Josephson array at offset charge 1/2 on the zigzag chain: moment bootstrap

On the infinite zigzag chain (short bonds join i to i + 1, and long bonds i to i + 2), each site has a phase θ and an integer charge n = −i∂/∂θ. A site has 2 short bonds and 2 long bonds. With ν = n − 1/2 and θ_ij = θ_i − θ_j,
H = ½ Σ ν_i² − (1/3) Σ_short cos θ_ij − (1/6) Σ_long cos θ_ij.
Bound the ground-state energy per site, e.

Bounds and proved ranges are rounded outwards (lower ends down, upper ends up). Gaps come from the rounded bounds.

A first lower bound is an uncertainty relation. Let C + iS = (1/3) Σ_short exp i(θ − θ_j) + (1/6) Σ_long exp i(θ − θ_j) around a site, so that C² + S² ≤ 1. For A = ν − i(0.6)S, A†A ≥ 0 reads ν² ≥ 0.6C − 0.36S². A site's energy is at least ½ν² − ½C ≥ 0.18C² − 0.2C − 0.18, so e ≥ −53/225. Using instead ν² ≥ 1/4 and C ≤ 1 gives −3/8.

Trial states give the upper bounds −0.0653 from a mean-field product with ⟨n⟩ = 0.50 and |⟨exp iθ⟩| = 0.70; −0.0777 from a product of clusters of 4 sites; −0.0837, −0.0881, −0.0886 and −0.0887 from matrix-product states of bond dimension 2, 4, 8 and 12.

The bootstrap works with the moments of a large periodic lattice's ground state, which stays a ground state when averaged over the space group, complex conjugation, the global phase and (θ, ν) → (−θ, −ν). Let 1 be a neighbour of site 0 across a short bond and 2 be a neighbour across a long bond, with a prime for another such neighbour, and average over the choices. Products are Weyl-ordered. Then
e = ½⟨ν²⟩ − (1/3)⟨cos(θ₀ − θ₁)⟩ − (1/6)⟨cos(θ₀ − θ₂)⟩.
Minimizing this under constraints that the ground state obeys gives a lower bound. For any operators O, the matrix ⟨O†O′⟩ is positive (positivity), and ⟨[H, O]⟩ = 0 (stationarity). As no O can lower the energy, the matrix G(O, O′) = ½⟨O†[H, O′] + O′†[H, O]⟩ is positive too (stability). For example,
⟨[H, ν₀ exp i(θ₀ − θ₁)]⟩ = −1/6 − (1/6)⟨cos(θ₁ − θ₁′)⟩ − (1/6)⟨cos(θ₁ − θ₂)⟩ − ⟨ν₀ν₁ cos(θ₀ − θ₁)⟩ + ⟨ν₀² cos(θ₀ − θ₁)⟩ + (1/6)⟨cos(2θ₀ − 2θ₁)⟩ + (1/6)⟨cos(2θ₀ − θ₁ − θ₁′)⟩ + (1/6)⟨cos(2θ₀ − θ₁ − θ₂)⟩ = 0
⟨[H, ν₀ exp i(θ₀ − θ₂)]⟩ = −1/12 − (1/3)⟨cos(θ₁ − θ₂)⟩ − (1/12)⟨cos(θ₂ − θ₂′)⟩ − ⟨ν₀ν₂ cos(θ₀ − θ₂)⟩ + ⟨ν₀² cos(θ₀ − θ₂)⟩ + (1/12)⟨cos(2θ₀ − 2θ₂)⟩ + (1/3)⟨cos(2θ₀ − θ₁ − θ₂)⟩ + (1/12)⟨cos(2θ₀ − θ₂ − θ₂′)⟩ = 0
G(ν, ν) = (1/3)⟨cos(θ₀ − θ₁)⟩ + (1/6)⟨cos(θ₀ − θ₂)⟩
G(exp(iθ), exp(iθ)) = 1/2
G(ν exp(iθ), ν exp(iθ)) = 1/8 + (3/2)⟨ν²⟩ + (1/3)⟨cos(θ₀ − θ₁)⟩ + (1/6)⟨cos(θ₀ − θ₂)⟩
G(exp(iθ), ν exp(iθ)) = 1/4 + ⟨ν²⟩

The first rung is positivity for the operators 1, ν₀, and ν_j and exp ±iθ_0j for the 4 neighbours j of site 0. Later rungs add stationarity and stability, which grow with the moments in use, and these groups of operators (not counting any that the first rung has):
phases (29 operators): exp iθ within seven steps
far (42 operators): ν and exp iθ_ij on bonds with an end within two steps
two-step (20 operators): exp iθ_ik for two-step paths ijk that contain site 0
doubles (44 operators): exp 2iθ_ij on bonds at site 0, and exp ±i(θ_ji + θ_jk) for paths ijk that contain site 0
kicks (26 operators): exp iθ_i times 1, ν_i, ν_j or exp iθ_ij on the same bonds
currents (16 operators): ν_i exp ±iθ_ij there
integers: ⟨O†N(N − 1)O′⟩ is positive for phase factors O, as N = n₀ or n₀ + n_j is a whole number
Each dual certificate is checked in interval arithmetic. Its residual is controlled by a priori bounds from ⟨ν²⟩ ≤ 1.3, which holds because e is at most the energy of n = 0.

Each row keeps the earlier constraints. Where there was a choice, the first column shows the gap that each candidate would leave, and the best was taken. Gaps to −0.0887 are relative to the best trial state's gain over the state n = 0, which is 1/8 + 0.0887 = 0.2137.
gap if added | added | moments | largest matrix | e ≥ | gap | seconds (other candidates excluded)
– | first rung | 15 | 14 | −0.1798 | 43% | 0.02
phases 43%, far 38%, two-step 37%, doubles 25%, kicks 23%, currents 23%, integers 42%, stationarity 43%, stability 43% | kicks | 50 | 26 | −0.1380 | 23% | 0.02
phases 21%, far 21%, two-step 22%, doubles 23%, currents 23%, integers 21%, stationarity 23%, stability 23% | phases | 122 | 50 | −0.1332 | 21% | 0.03
far 20%, two-step 21%, doubles 21%, currents 21%, integers 18%, stationarity 20%, stability 21% | integers | 179 | 50 | −0.1266 | 18% | 0.07
far 17%, two-step 18%, doubles 18%, currents 11%, stationarity 15%, stability 15% | currents | 183 | 50 | −0.1126 | 11% | 0.07
far 10%, two-step 10%, doubles 10%, stationarity 11%, stability 11% | two-step | 363 | 50 | −0.1102 | 10% | 0.1
far 9.7%, doubles 8.7%, stationarity 9.7%, stability 10% | doubles | 541 | 94 | −0.1072 | 8.7% | 0.3
far 8.2%, stationarity 8.2%, stability 8.3% | far | 730 | 130 | −0.1062 | 8.2% | 0.7
stationarity 7.8%, stability 7.7% | stability | 1246 | 130 | −0.1052 | 7.7% | 3
– | stationarity | 1246 | 130 | −0.1046 | 7.4% | 4
The last rung has 132 stationarity equations. Its gap is 12% without integers, 11% without currents, 8.9% without doubles, 8.1% without far, 7.8% without stability, 7.7% without two-step, 7.7% without stationarity and still 7.4% without kicks or without phases.

Some optimal moments of the first and last rungs follow. They are uncertified, and quantities at an optimum use their unrounded values. Extremizing a moment on the last rung, with the energy held below the best trial state's, proves a range for it. A dash marks a first-rung moment that isn't in e.
moment | first rung | last rung | proved range
⟨ν²⟩ | 0.204 | 0.342 | 0.312 to 0.407
⟨cos(θ₀ − θ₁)⟩ | 0.57 | 0.56 | 0.49 to 0.60
⟨cos(θ₀ − θ₂)⟩ | 0.55 | 0.52 | 0.42 to 0.58
⟨ν₀ν₁⟩ | – | −0.08 | −0.14 to −0.01
⟨cos(2θ₀ − 2θ₁)⟩ | – | 0.098 | 0.067 to 0.135
At the last optimum, G(exp(iθ), ν exp(iθ))² ≤ G(exp(iθ), exp(iθ)) G(ν exp(iθ), ν exp(iθ)) reads 0.592² ≤ 0.500 × 0.913. In all, −0.1046 ≤ e ≤ −0.0887. Fitted to the last rung's moments, the operator A ≈ ν₀ − 0.35i Σ_short sin θ_0j − 0.26i Σ_long sin θ_0j + 0.065i Σ_short sin 2θ_0j + 0.066i Σ_long sin 2θ_0j has ⟨A†A⟩ = 0.029 before rounding, against 0.34 for its first term alone, so its square is a nearly tight constraint.

With kicks, phases, integers, currents and two-step added, at other Josephson couplings:
factor | e ≥ | trial state's e | ⟨ν²⟩
1/4 | 0.0777 | 0.0838 | 0.249 to 0.292
1/2 | 0.021 | 0.034 | 0.25 to 0.36
2 | −0.421 | −0.380 | 0.32 to 0.78
4 | −1.147 | −1.116 | 0.56 to 1.04